Choosing operators to bound an observable: 6 electrons in 5 orbitals of the molecule C₂H₇NO₂ (SMILES CONOC) with its N–H9 bond stretched to 2.55 Å

The molecule C₂H₇NO₂ (SMILES CONOC, with its heavy atoms numbered from the left), with its N–H9 bond stretched from 1.03 to 2.55 Å. Bond lengths in Å: O2–N 1.42. We keep 6 electrons in 5 localized RHF/6-31G* orbitals, and freeze the other 36. Filled in the mean field: 1 = σ(O2–N), 2 = σ(N–H9), 3 = sp(N). Empty: 4 = σ*(N–H9), 5 = σ*(O2–N).

Let a_p and b_p remove an up and a down electron from orbital p, and E_pq = a_p†a_q + b_p†b_q. Then H = Σ h_pq E_pq + ½ Σ (pq|rs) (E_pq E_rs − δ_qr E_ps) is defined by these rounded integrals, with h_pq = h_qp and (pq|rs) = (qp|rs) = (rs|pq). Any others are set to zero. That can drop small repulsion integrals, apart from their mean field, which we add to h. With that and the rounding, this H is only a model of the active space. Energies are in millihartree.
h11 = −3332, h22 = −2178, h33 = −3245, h44 = −2227, h55 = −2500, h12 = −63, h13 = −241, h14 = 3, h15 = 353, h23 = −56, h24 = −680, h25 = 14, h34 = −19, h35 = 67, h45 = −7
(11|11) = 787, (11|22) = 336, (11|33) = 482, (11|44) = 375, (11|55) = 710, (22|22) = 416, (22|33) = 400, (22|44) = 424, (22|55) = 347, (33|33) = 805, (33|44) = 449, (33|55) = 537, (44|44) = 454, (44|55) = 394, (55|55) = 703
(12|12) = 13, (13|13) = 22, (14|14) = 14, (15|15) = 205, (23|23) = 42, (24|24) = 194, (25|25) = 13, (34|34) = 53, (35|35) = 51, (45|45) = 19
(11|12) = 6, (11|13) = 34, (11|14) = −10, (11|15) = 34, (11|23) = −6, (11|24) = 157, (11|25) = −16, (11|34) = −7, (11|35) = −65, (11|45) = −10, (22|12) = 12, (22|13) = 8, (22|14) = 11, (22|15) = −69, (22|23) = 21, (22|24) = 12, (22|25) = −3, (22|34) = 23, (22|35) = 3, (22|45) = −4, (33|12) = 3, (33|13) = 4, (33|14) = −5, (33|15) = −145, (33|23) = −13, (33|24) = 207, (33|25) = 10, (33|34) = −11, (33|35) = 30, (33|45) = 18, (44|12) = 10, (44|13) = 10, (44|14) = 8, (44|15) = −81, (44|23) = 13, (44|24) = 37, (44|25) = −2, (44|34) = 17, (55|12) = 5, (55|13) = 21, (55|14) = −9, (55|15) = 3, (55|23) = −4, (55|24) = 170, (55|25) = −11, (55|34) = −4, (55|35) = −42, (55|45) = −4
(12|14) = 12, (12|15) = −11, (12|23) = 10, (12|24) = 9, (12|25) = −11, (12|34) = 12, (12|45) = −13, (13|15) = −20, (13|23) = −4, (13|24) = 9, (13|34) = −4, (13|35) = −29, (14|15) = −10, (14|23) = 11, (14|25) = −11, (14|34) = 13, (14|35) = 3, (14|45) = −13, (15|24) = −61, (15|25) = −4, (15|35) = −12, (15|45) = −10, (23|24) = 2, (23|25) = −8, (23|34) = 47, (23|35) = 8, (23|45) = −10, (24|25) = −4, (24|35) = −3, (24|45) = 3, (25|34) = −9, (25|35) = 3, (25|45) = 15, (34|35) = 10, (34|45) = −12, (35|45) = 3

E₀ is the lowest energy of this finite-basis H for 6 electrons with total spin 0. ⟨H⟩ is linear in the moments γ_pq = ⟨E_pq⟩ and Γ(pq|rs) = ⟨E_pq E_rs⟩ − δ_qr γ_ps, the spin-free one- and two-electron reduced density matrices (RDMs). As H is real, we can take the state to be real, with γ_pq = γ_qp and Γ(pq|rs) = Γ(rs|pq) = Γ(qp|sr). Minimizing ⟨H⟩ over all values of the moments that meet a chosen set of necessary conditions is a semidefinite program, and gives a lower bound (the variational 2-RDM method, or bootstrap).

Our operators are the excitations E_pq, the triplet excitations M_pq = √6 b_p†a_q, the singlet pairs S_pq = b_q a_p + b_p a_q, the triplet pairs T_pq = √6 a_q a_p, the hole pairs S† and T†, and c_p = √2 a_p and c†. The square roots only clear fractions. Averaging a state over all directions of its spin leaves γ and Γ unchanged, so we always do so, for trial states too. Then γ and Γ determine the averages of our operators' products. Normal ordering gives
⟨E_pq†E_rs⟩ = δ_pr γ_qs + Γ(qp|rs)
⟨S_pq†S_rs⟩ = Γ(pr|qs) + Γ(ps|qr)
⟨T_pq†T_rs⟩ = Γ(pr|qs) − Γ(ps|qr)
For holes, add 2δ_pq w_rs + 2δ_rs w_pq − δ_ps w_rq − δ_rq w_ps to each Γ(pq|rs), where w = δ − γ.

The N-representability conditions that we impose are:
- Sum rules, two for the number of electrons and one for the total spin: Σ γ_pp = 6, Σ_r Γ(pq|rr) = 5γ_pq and Σ_r Γ(pr|rq) = −γ_pq.
- Box bounds: 0 ≤ γ_pp ≤ 2, 0 ≤ Γ(pp|qq) ≤ 4, and any other γ is within ±1 and Γ within ±2.
- ⟨A†A⟩ ≥ 0 for each single operator A above.
- The square O†O has ⟨O†O⟩ ≥ 0 for every real combination O of the operators in a chosen basis, so that their moment matrix ⟨A†B⟩ is positive semidefinite. It has a block for each type of operator, and the constant 1 counts as type E. Complete blocks give the P (S, T), Q (S†, T†) and G (E, M) conditions.

This H is small enough to diagonalize, so we do that first. To make a trial state, we take the main kets of the exact lowest state, and optimize and round their amplitudes. This trial state, which we don't normalize, gives an upper bound. In its kets, pq creates the singlet pair a_p†b_q† + a_q†b_p†, and pp creates a_p†b_p†.
ψ = 200|11 22 33⟩ − 106|11 33 44⟩ − 23|22 33 55⟩ + 13|33 44 55⟩ − 12|11 23 44⟩ − 6|11 22 55⟩ + 5|11 22 34⟩ − 5|11 22 44⟩ + 5|11 24 33⟩ − 5|12 33 45⟩ − 5|13 22 55⟩ + 3|11 44 55⟩ + 3|13 44 55⟩ − 3|14 22 33⟩ − 2|11 22 45⟩ + 2|11 25 34⟩ + |15 24 33⟩ + |23 44 55⟩
Its energy is U ≈ −10918.535, and its correlation energy, counted from its first ket, is 135. The orbitals hold 1.97, 1.56, 1.99, 0.45 and 0.03 electrons. By the gap we mean U minus the lower bound, and by a gain or loss a rise or fall of the lower bound. We also solve with complete blocks beforehand, and use that bound and E₀ to judge our progress and decide when to stop.

We want to bound X = γ22 in the lowest state with this number and spin. It is the number of electrons in orbital 2, and is 1.56 in ψ. That lowest state has ⟨H⟩ ≤ U, so we add that to the conditions, and find the least and the greatest X that they allow. We start from 73 operators, add 6 by a greedy search for the energy's bound, and drop 19 that add little to it. That gives this basis:
Block E: all but E12, E13, E23, E32, E33, E34, E43 and E53
Block M: all but M23, M31, M33, M35, M43 and M53
Block S: all but S13, S23, S24, S33, S34 and S35
Block S†: all but S13†, S23†, S34† and S35†
Block T†: T12†, T15†, T24†

We first find the interval that complete blocks allow, so that we can stop if ours gets nearly as narrow. At each step we look for single operators or groups of up to three that would rule out the solution at either end, and shortlist them by cheap estimates that use ψ. We try each candidate by solving for both ends again, and keep the one that narrows the interval most per operator. Those that we show or work through are picked afterwards: the winner, the best for each end and for the energy, and a sample that favours the better ones. We give each with the lowest eigenvalue that its block would have at each end's solution, and with what it would gain for the energy's own lower bound. The ends are rounded outwards, and their rises and falls follow from the rounded ends. Choices are made before rounding, and ties or very near ties are broken arbitrarily. Gains, losses and computed bounds follow from the rounded gaps, so a very small gain or loss shows as zero. Moments, matrix entries, weights and other diagnostics are each rounded from unrounded values, so they can disagree in the last digits, or show as zero when small. Numbers are computed in floating point unless they are called proved. Proved bounds are also rounded outwards, and the proof rounds U up. By the minimizer we mean the optimal moments, taken near their analytic centre if they aren't unique.

Step 1. Now 0.893 ≤ X ≤ 1.932, and the gap is 51.3. We try 26 candidates, and show 8.
The solution with the least X has Γ(22|33) = 1.50 (3.10 in ψ) and γ23 = 0.34 (0.05 in ψ; coefficient −112 in ⟨H⟩, counting every term with this moment). For A = S23†, B = S22† and C = S44†,
⟨A†A⟩ = 2 − γ22 − γ33 + Γ(22|33) + Γ(23|32) = 0.05
⟨A†B⟩ = −2γ23 + 2Γ(22|23) = −0.72, ⟨B†B⟩ = 4 − 4γ22 + 2Γ(22|22) = 2.10
⟨A†C⟩ = 2Γ(24|34) = 0.22, ⟨B†C⟩ = 2Γ(24|24) = −1.68, ⟨C†C⟩ = 4 − 4γ44 + 2Γ(44|44) = 1.54
So O = A + 0.6B + 0.4C has ⟨O†O⟩ = −0.44, against 0.063 in ψ.
add | eigenvalue at the least X | at the greatest | rise of the least X | fall of the greatest | gain for the energy
E23 | −0.51 | −0.20 | 0.049 | 0.010 | 4.3
E32 | −0.64 | −0.068 | 0.090 | 0.005 | 8.8
E34 | −0.31 | −0.75 | 0.037 | 0.037 | 9.5
M23 | −0.44 | −0.61 | 0.108 | 0.025 | 15.1
S23† | −0.44 | −0.54 | 0.145 | 0.049 | 19.1
T15, T35 | 0.13 | −0.028 | 0.000 | 0.000 | 0.0
T25, T35 | −0.22 | 0.044 | 0.007 | 0.000 | 0.0
T23†, T25†, T34† | −0.59 | −0.17 | 0.063 | 0.008 | 6.3
We keep S23†, which puts a singlet pair into σ(N–H9) and sp(N).

Step 2. Now 1.038 ≤ X ≤ 1.883, and the gap is 32.2. We try 24 candidates, and show 7.
The solution with the least X has Γ(23|54) = 0.63 (0.01 in ψ; coefficient −20 in ⟨H⟩) and γ44 = 1.07 (0.45 in ψ). For A = S34† and B = S25†,
⟨A†A⟩ = 2 − γ33 − γ44 + Γ(33|44) + Γ(34|43) = 0
⟨A†B⟩ = Γ(23|54) + Γ(24|53) = 0.57, ⟨B†B⟩ = 2 − γ22 − γ55 + Γ(22|55) + Γ(25|52) = 0.92
So O = A − 0.5B has ⟨O†O⟩ = −0.34, against 0.10 in ψ.
add | at the least | at the greatest | rise | fall | energy
E13 | −0.055 | −0.047 | 0.036 | 0.028 | 3.8
M35 | −0.94 | −0.24 | 0.064 | 0.010 | 6.0
S13 | −0.047 | −0.089 | 0.007 | 0.003 | 0.5
S13† | −0.46 | −0.27 | 0.085 | 0.045 | 9.6
S34† | −0.36 | −0.11 | 0.161 | 0.032 | 13.2
T25, T34 | −0.057 | 0.094 | 0.002 | 0.000 | 0.0
T23† | −0.15 | −0.078 | 0.021 | 0.005 | 3.3
We keep S34†, which puts a singlet pair into sp(N) and σ*(N–H9).

Step 3. Now 1.199 ≤ X ≤ 1.851, and the gap is 18.96. We try 20 candidates, and show 8.
The solution with the least X has Γ(34|43) = −0.79 (−0.44 in ψ; coefficient 53 in ⟨H⟩) and Γ(12|34) = −0.15 (0.00 in ψ; coefficient 24 in ⟨H⟩). For A = E31, B = E34 and C = E21,
⟨A†A⟩ = γ11 + Γ(13|31) = 0.024
⟨A†B⟩ = γ14 + Γ(13|34) = −0.001, ⟨B†B⟩ = γ44 + Γ(34|43) = 0.047
⟨A†C⟩ = Γ(12|31) = −0.107, ⟨B†C⟩ = Γ(12|34) = −0.154, ⟨C†C⟩ = γ11 + Γ(12|21) = 0.79
So O = A + 0.8B + 0.3C has ⟨O†O⟩ = −0.015, against 0.028 in ψ.
add | at the least | at the greatest | rise | fall | energy
E34 | −0.046 | −0.17 | 0.009 | 0.005 | 0.92
E53 | −0.038 | −0.037 | 0.041 | 0.025 | 3.82
M35 | −0.16 | −0.13 | 0.011 | 0.005 | 1.17
M53 | −0.063 | −0.073 | 0.026 | 0.013 | 2.19
S24 | −0.11 | −0.051 | 0.007 | 0.002 | 0.64
S33 | −0.038 | −0.048 | 0.020 | 0.007 | 1.45
S13† | −0.22 | −0.21 | 0.074 | 0.053 | 7.02
S35† | −0.047 | −0.052 | 0.023 | 0.016 | 2.27
We keep S13†, which puts a singlet pair into σ(O2–N) and sp(N).

Step 4. Now 1.273 ≤ X ≤ 1.798, and the gap is 11.94. We try 21 candidates, and show 7.
The solution with the least X has Γ(35|35) = −0.17 (−0.06 in ψ; coefficient 51 in ⟨H⟩). For A = E35, B = E53 and C = E51,
⟨A†A⟩ = γ55 + Γ(35|53) = 0.0104
⟨A†B⟩ = Γ(35|35) = −0.167, ⟨B†B⟩ = γ33 + Γ(35|53) = 1.94
⟨A†C⟩ = Γ(15|35) = 0.09, ⟨B†C⟩ = γ13 + Γ(15|53) = 0.00, ⟨C†C⟩ = γ11 + Γ(15|51) = 1.96
So O = A + 0.1B − 0.04C has ⟨O†O⟩ = −0.0077, against 0.011 in ψ.
add | at the least | at the greatest | rise | fall | energy
E12 | −0.010 | −0.013 | 0.005 | 0.002 | 0.34
E13 | −0.0078 | −0.012 | 0.019 | 0.014 | 1.49
E53 | −0.015 | −0.015 | 0.032 | 0.026 | 2.73
M33, M35, M53 | −0.10 | −0.092 | 0.027 | 0.019 | 1.96
M35 | −0.073 | −0.039 | 0.006 | 0.006 | 0.49
M53 | −0.013 | −0.018 | 0.017 | 0.006 | 0.98
T15, T24, T35 | 0.0058 | −0.0036 | 0.000 | 0.001 | 0.00
We keep E53, which moves an electron from sp(N) to σ*(O2–N).

Step 5. Now 1.305 ≤ X ≤ 1.772, and the gap is 9.21. We try 16 candidates, and show 7.
The solution with the least X has Γ(22|33) = 2.58 (3.10 in ψ) and γ23 = 0.10 (0.05 in ψ; coefficient −112 in ⟨H⟩). For A = S35†, B = S23†, C = S33† and D = S25†,
⟨A†A⟩ = 2 − γ33 − γ55 + Γ(33|55) + Γ(35|53) = 0.015
⟨A†B⟩ = −γ25 + Γ(23|35) + Γ(25|33) = −0.017, ⟨B†B⟩ = 2 − γ22 − γ33 + Γ(22|33) + Γ(23|32) = 0.027
⟨A†C⟩ = −2γ35 + 2Γ(33|35) = −0.014, ⟨B†C⟩ = −2γ23 + 2Γ(23|33) = −0.006, ⟨C†C⟩ = 4 − 4γ33 + 2Γ(33|33) = 0.019
⟨A†D⟩ = −γ23 + Γ(23|55) + Γ(25|53) = −0.103, ⟨B†D⟩ = −γ35 + Γ(22|35) + Γ(23|52) = −0.02, ⟨C†D⟩ = 2Γ(23|53) = −0.02, ⟨D†D⟩ = 2 − γ22 − γ55 + Γ(22|55) + Γ(25|52) = 0.68
So O = A + 0.5B + 0.5C + 0.2D has ⟨O†O⟩ = −0.030, against 0.0075 in ψ.
add | at the least | at the greatest | rise | fall | energy
E12 | −0.011 | −0.014 | 0.006 | 0.002 | 0.39
E13 | −0.0076 | −0.013 | 0.015 | 0.011 | 0.97
E23 | −0.014 | −0.0091 | 0.011 | 0.002 | 0.43
E32 | −0.018 | −0.014 | 0.005 | 0.004 | 0.25
M43 | −0.016 | −0.017 | 0.008 | 0.006 | 0.57
S35† | −0.031 | −0.025 | 0.020 | 0.011 | 1.08
T34† | −0.0056 | −0.019 | 0.001 | 0.002 | 0.06
We keep S35†, which puts a singlet pair into sp(N) and σ*(O2–N).

Step 6. Now 1.325 ≤ X ≤ 1.761, and the gap is 8.13. We try 17 candidates, and show 9.
The solution with the least X has γ44 = 0.69 (0.45 in ψ) and Γ(22|33) = 2.62 (3.10 in ψ). For A = T24† and B = T23†,
⟨A†A⟩ = 6 − 3γ22 − 3γ44 + Γ(22|44) − Γ(24|42) = 0.001
⟨A†B⟩ = −3γ34 + Γ(22|34) − Γ(23|42) = −0.020, ⟨B†B⟩ = 6 − 3γ22 − 3γ33 + Γ(22|33) − Γ(23|32) = 0.008
So O = A + 0.8B has ⟨O†O⟩ = −0.026, against 0.0049 in ψ.
add | at the least | at the greatest | rise | fall | energy
E13 | −0.0059 | −0.0074 | 0.012 | 0.009 | 0.82
E23 | −0.020 | −0.016 | 0.005 | 0.000 | 0.14
E32 | −0.020 | −0.014 | 0.005 | 0.004 | 0.30
M31 | −0.018 | −0.018 | 0.005 | 0.003 | 0.35
M43 | −0.013 | −0.015 | 0.007 | 0.006 | 0.57
S24 | −0.13 | −0.072 | 0.014 | 0.006 | 0.75
T15, T24, T35 | 0.0004 | −0.00033 | 0.000 | 0.000 | 0.00
T23† | −0.022 | −0.017 | 0.003 | 0.001 | 0.13
T34† | −0.0075 | −0.019 | 0.001 | 0.002 | 0.09
We keep E13, which moves an electron from sp(N) to σ(O2–N).

Step 7. Now 1.337 ≤ X ≤ 1.752, and the gap is 7.31. We try 16 candidates, and show 8.
The solution with the least X has Γ(34|43) = −0.656 (−0.44 in ψ; coefficient 53 in ⟨H⟩), Γ(12|34) = −0.116 (0.00 in ψ; coefficient 24 in ⟨H⟩), γ11 = 1.97, γ44 = 0.678, γ55 = 0.039, Γ(12|21) = −1.32, Γ(12|45) = 0.097, Γ(34|54) = 0.001 and Γ(45|54) = −0.018. For O = E34 − 0.8 E45 + 0.3 E21,
⟨O†O⟩ = [γ44 + Γ(34|43)] + 0.64[γ55 + Γ(45|54)] + 0.09[γ11 + Γ(12|21)] − 1.6Γ(34|54) + 0.6Γ(12|34) − 0.48Γ(12|45) = 0.022 + 0.013 + 0.059 − 0.002 − 0.070 − 0.047 = −0.025, against 0.042 in ψ.
add | at the least | at the greatest | rise | fall | energy
E12 | −0.013 | −0.012 | 0.008 | 0.005 | 0.50
E23 | −0.014 | −0.016 | 0.006 | 0.001 | 0.22
E34 | −0.034 | −0.043 | 0.009 | 0.008 | 0.57
E43 | −0.0035 | −0.0089 | 0.004 | 0.005 | 0.39
M31 | −0.019 | −0.015 | 0.006 | 0.004 | 0.34
S23 | −0.0094 | −0.0043 | 0.002 | 0.000 | 0.06
S24 | −0.14 | −0.080 | 0.016 | 0.009 | 0.90
S33 | −0.0077 | −0.014 | 0.002 | 0.002 | 0.13
We keep S24, which takes a singlet pair from σ(N–H9) and σ*(N–H9).

Step 8. Now 1.353 ≤ X ≤ 1.743, and the gap is 6.41. We try 21 candidates, and show 6.
The solution with the least X has Γ(14|41) = −0.65 (−0.44 in ψ; coefficient 14 in ⟨H⟩). For A = E14, B = E23 and C = E52,
⟨A†A⟩ = γ44 + Γ(14|41) = 0.017
⟨A†B⟩ = Γ(14|32) = 0.130, ⟨B†B⟩ = γ33 + Γ(23|32) = 0.65
⟨A†C⟩ = Γ(14|25) = 0.079, ⟨B†C⟩ = Γ(23|25) = 0.00, ⟨C†C⟩ = γ22 + Γ(25|52) = 1.33
So O = A − 0.2B − 0.1C has ⟨O†O⟩ = −0.012, against 0.035 in ψ.
add | at the least | at the greatest | rise | fall | energy
E23 | −0.022 | −0.019 | 0.008 | 0.002 | 0.28
E34 | −0.038 | −0.043 | 0.010 | 0.009 | 0.59
E43 | −0.0037 | −0.0085 | 0.007 | 0.006 | 0.42
M53 | −0.0062 | −0.0055 | 0.009 | 0.004 | 0.35
S13 | −0.0053 | −0.0029 | 0.002 | 0.000 | 0.07
T13† | −0.25 | −0.16 | 0.004 | 0.002 | 0.20
We keep E34, which moves an electron from σ*(N–H9) to sp(N).

Step 9. Now 1.363 ≤ X ≤ 1.734, and the gap is 5.82. We try 24 candidates, and show 8.
The solution with the least X has γ55 = 0.038 (0.034 in ψ). For A = T15† and B = T45†,
⟨A†A⟩ = 6 − 3γ11 − 3γ55 + Γ(11|55) − Γ(15|51) = 0.0000
⟨A†B⟩ = −3γ14 + Γ(14|55) − Γ(15|54) = 0.089, ⟨B†B⟩ = 6 − 3γ44 − 3γ55 + Γ(44|55) − Γ(45|54) = 3.99
So O = A − 0.02B has ⟨O†O⟩ = −0.0020, against 0.0030 in ψ.
add | at the least | at the greatest | rise | fall | energy
E32 | −0.0071 | −0.0035 | 0.002 | 0.000 | 0.07
E43 | −0.0023 | −0.0045 | 0.007 | 0.005 | 0.37
M43 | −0.0082 | −0.0089 | 0.003 | 0.002 | 0.21
M53 | −0.0059 | −0.0048 | 0.010 | 0.004 | 0.35
S13, S33 | −0.013 | −0.014 | 0.006 | 0.004 | 0.31
S23 | −0.0095 | −0.0036 | 0.004 | 0.000 | 0.10
S34 | −0.0055 | −0.0010 | 0.003 | 0.000 | 0.05
T45† | −0.0020 | −0.0011 | 0.002 | 0.000 | 0.10
We keep M53, which moves an electron from sp(N) to σ*(O2–N) and flips its spin.

Step 10. Now 1.373 ≤ X ≤ 1.730, and the gap is 5.47. We try 19 candidates, and show 6.
The solution with the least X has Γ(25|45) = −0.007 (0.000 in ψ; coefficient 30 in ⟨H⟩). For A = S55, B = S24, C = S11 and D = S13,
⟨A†A⟩ = 2Γ(55|55) = 0.07089
⟨A†B⟩ = 2Γ(25|45) = −0.01471, ⟨B†B⟩ = Γ(22|44) + Γ(24|42) = 0.0196
⟨A†C⟩ = 2Γ(15|15) = −0.4729, ⟨B†C⟩ = 2Γ(12|14) = 0.0012, ⟨C†C⟩ = 2Γ(11|11) = 3.928
⟨A†D⟩ = 2Γ(15|35) = 0.0893, ⟨B†D⟩ = Γ(12|34) + Γ(14|32) = 0.002, ⟨C†D⟩ = 2Γ(11|13) = 0.000, ⟨D†D⟩ = Γ(11|33) + Γ(13|31) = 1.95
So O = A + 0.7B + 0.12C − 0.05D has ⟨O†O⟩ = −0.0010, against 0.010 in ψ.
add | at the least | at the greatest | rise | fall | energy
E43 | −0.0025 | −0.0041 | 0.008 | 0.005 | 0.40
M23 | −0.0062 | −0.0059 | 0.001 | 0.001 | 0.10
M43 | −0.0095 | −0.010 | 0.004 | 0.003 | 0.27
S13 | −0.0030 | −0.0017 | 0.001 | 0.000 | 0.04
S34 | −0.0052 | −0.0012 | 0.003 | 0.000 | 0.05
T35† | −0.0015 | −0.0055 | 0.000 | 0.000 | 0.02
We keep E43, which moves an electron from sp(N) to σ*(N–H9).

Step 11. Now 1.381 ≤ X ≤ 1.725, and the gap is 5.07. We try 21 candidates, and show 8.
The solution with the greatest X has γ22 = 1.72 (1.56 in ψ). For A = T24† and B = T35†,
⟨A†A⟩ = 6 − 3γ22 − 3γ44 + Γ(22|44) − Γ(24|42) = 0
⟨A†B⟩ = Γ(23|45) − Γ(25|43) = 0.014, ⟨B†B⟩ = 6 − 3γ33 − 3γ55 + Γ(33|55) − Γ(35|53) = 0.021
So O = A − 0.5B has ⟨O†O⟩ = −0.0088, against 0.0079 in ψ.
add | at the least | at the greatest | rise | fall | energy
E12 | −0.0029 | −0.0029 | 0.001 | 0.001 | 0.08
E23 | −0.0017 | −0.00088 | 0.004 | 0.002 | 0.17
E32 | −0.0052 | −0.0029 | 0.002 | 0.001 | 0.07
M31 | −0.014 | −0.013 | 0.005 | 0.006 | 0.37
M43 | −0.0052 | −0.0046 | 0.001 | 0.001 | 0.08
S23, S33 | −0.013 | −0.014 | 0.003 | 0.003 | 0.16
S34 | −0.0018 | −0.00024 | 0.000 | 0.000 | 0.01
T35† | −0.0022 | −0.0073 | 0.000 | 0.001 | 0.05
We keep M31, which moves an electron from σ(O2–N) to sp(N) and flips its spin.

Step 12. Now 1.386 ≤ X ≤ 1.719, and the gap is 4.70. We try 21 candidates, and show 8.
The solution with the least X has Γ(25|45) = −0.007 (0.000 in ψ; coefficient 30 in ⟨H⟩) and Γ(35|35) = −0.089 (−0.058 in ψ; coefficient 51 in ⟨H⟩). For A = S55, B = S24, C = S11 and D = S33,
⟨A†A⟩ = 2Γ(55|55) = 0.0706
⟨A†B⟩ = 2Γ(25|45) = −0.0135, ⟨B†B⟩ = Γ(22|44) + Γ(24|42) = 0.0192
⟨A†C⟩ = 2Γ(15|15) = −0.4724, ⟨B†C⟩ = 2Γ(12|14) = 0.001, ⟨C†C⟩ = 2Γ(11|11) = 3.93
⟨A†D⟩ = 2Γ(35|35) = −0.178, ⟨B†D⟩ = 2Γ(23|43) = 0.003, ⟨C†D⟩ = 2Γ(13|13) = 0.02, ⟨D†D⟩ = 2Γ(33|33) = 3.94
So O = A + 0.6B + 0.12C + 0.04D has ⟨O†O⟩ = −0.0029, against 0.010 in ψ.
add | at the least | at the greatest | rise | fall | energy
E23 | −0.0024 | −0.00079 | 0.007 | 0.002 | 0.24
M43 | −0.0053 | −0.0043 | 0.001 | 0.001 | 0.07
S13 | −0.0021 | −0.0016 | 0.001 | 0.000 | 0.03
S23 | −0.0076 | −0.0032 | 0.001 | 0.000 | 0.03
S33 | −0.0073 | −0.011 | 0.002 | 0.002 | 0.13
T13†, T25†, T35† | −0.057 | −0.015 | 0.002 | 0.001 | 0.07
T35† | −0.0018 | −0.0059 | 0.000 | 0.001 | 0.03
T45† | −0.0014 | −0.0012 | 0.001 | 0.001 | 0.07
We keep E23, which moves an electron from sp(N) to σ(N–H9).

Step 13. Now 1.393 ≤ X ≤ 1.717, and the gap is 4.46. We try 18 candidates, and show 7.
The solution with the least X has Γ(25|45) = −0.007 (0.000 in ψ; coefficient 30 in ⟨H⟩) and Γ(35|35) = −0.089 (−0.058 in ψ; coefficient 51 in ⟨H⟩). For A = S55, B = S24, C = S11 and D = S33,
⟨A†A⟩ = 2Γ(55|55) = 0.0701
⟨A†B⟩ = 2Γ(25|45) = −0.0132, ⟨B†B⟩ = Γ(22|44) + Γ(24|42) = 0.0183
⟨A†C⟩ = 2Γ(15|15) = −0.473, ⟨B†C⟩ = 2Γ(12|14) = 0.001, ⟨C†C⟩ = 2Γ(11|11) = 3.93
⟨A†D⟩ = 2Γ(35|35) = −0.178, ⟨B†D⟩ = 2Γ(23|43) = 0.003, ⟨C†D⟩ = 2Γ(13|13) = 0.02, ⟨D†D⟩ = 2Γ(33|33) = 3.94
So O = A + 0.6B + 0.12C + 0.04D has ⟨O†O⟩ = −0.0035, against 0.010 in ψ.
add | at the least | at the greatest | rise | fall | energy
E12, E32 | −0.010 | −0.011 | 0.004 | 0.005 | 0.25
M43 | −0.0031 | −0.0039 | 0.001 | 0.001 | 0.07
S23, S33 | −0.012 | −0.013 | 0.002 | 0.003 | 0.16
S33 | −0.0068 | −0.011 | 0.002 | 0.003 | 0.14
S34 | −0.0027 | −0.00054 | 0.000 | 0.000 | 0.01
T13† | −0.055 | −0.0023 | 0.001 | 0.000 | 0.02
T25† | −0.00055 | −0.00026 | 0.000 | 0.000 | 0.00
We keep S33, which takes a singlet pair from sp(N).

Step 14. Now 1.395 ≤ X ≤ 1.714, and the gap is 4.32. We try 19 candidates, and show 8.
The solution with the least X has γ44 = 0.62 (0.45 in ψ). For A = T24† and B = T35†,
⟨A†A⟩ = 6 − 3γ22 − 3γ44 + Γ(22|44) − Γ(24|42) = 0.0013
⟨A†B⟩ = Γ(23|45) − Γ(25|43) = 0.0130, ⟨B†B⟩ = 6 − 3γ33 − 3γ55 + Γ(33|55) − Γ(35|53) = 0.035
So O = A − 0.3B has ⟨O†O⟩ = −0.0034, against 0.0047 in ψ.
add | at the least | at the greatest | rise | fall | energy
E12, E32 | −0.010 | −0.010 | 0.005 | 0.004 | 0.24
E32 | −0.0054 | −0.0033 | 0.002 | 0.000 | 0.06
M23 | −0.0044 | −0.0038 | 0.000 | 0.000 | 0.02
M35, M43 | −0.020 | −0.011 | 0.002 | 0.001 | 0.08
S13 | −0.0024 | −0.0022 | 0.001 | 0.000 | 0.04
S23 | −0.0036 | −0.0026 | 0.000 | 0.000 | 0.02
T13† | −0.060 | −0.0024 | 0.001 | 0.000 | 0.02
T35† | −0.0041 | −0.0059 | 0.000 | 0.000 | 0.02
We keep E12 and E32.

We have added 15 operators. We stop here, because little is left to gain in this way. A greedy search for the energy's bound, in which we allow larger groups, would have added the same ones.
basis | least X | greatest X | energy's gap
chosen for X | 1.40 | 1.71 | 4.08
complete | 1.40 | 1.71 | 3.64

For a proof, we bound H + fX from below with our basis, where 1/|f| is about the multiplier of the energy condition at each end. The certificates, rounded to rational numbers and verified in exact arithmetic, prove that in every state with this number and spin:
⟨H⟩ + 47X ≥ −10852.8, so ⟨H⟩ ≤ −10918.5 gives X ≥ 1.39.
⟨H⟩ − 61X ≥ −11022.9, so ⟨H⟩ ≤ −10918.5 gives X ≤ 1.72.
So we have proved 1.39 ≤ X ≤ 1.72 in the lowest state of this H with this number and spin. The exact state from our earlier diagonalization has X ≈ 1.56.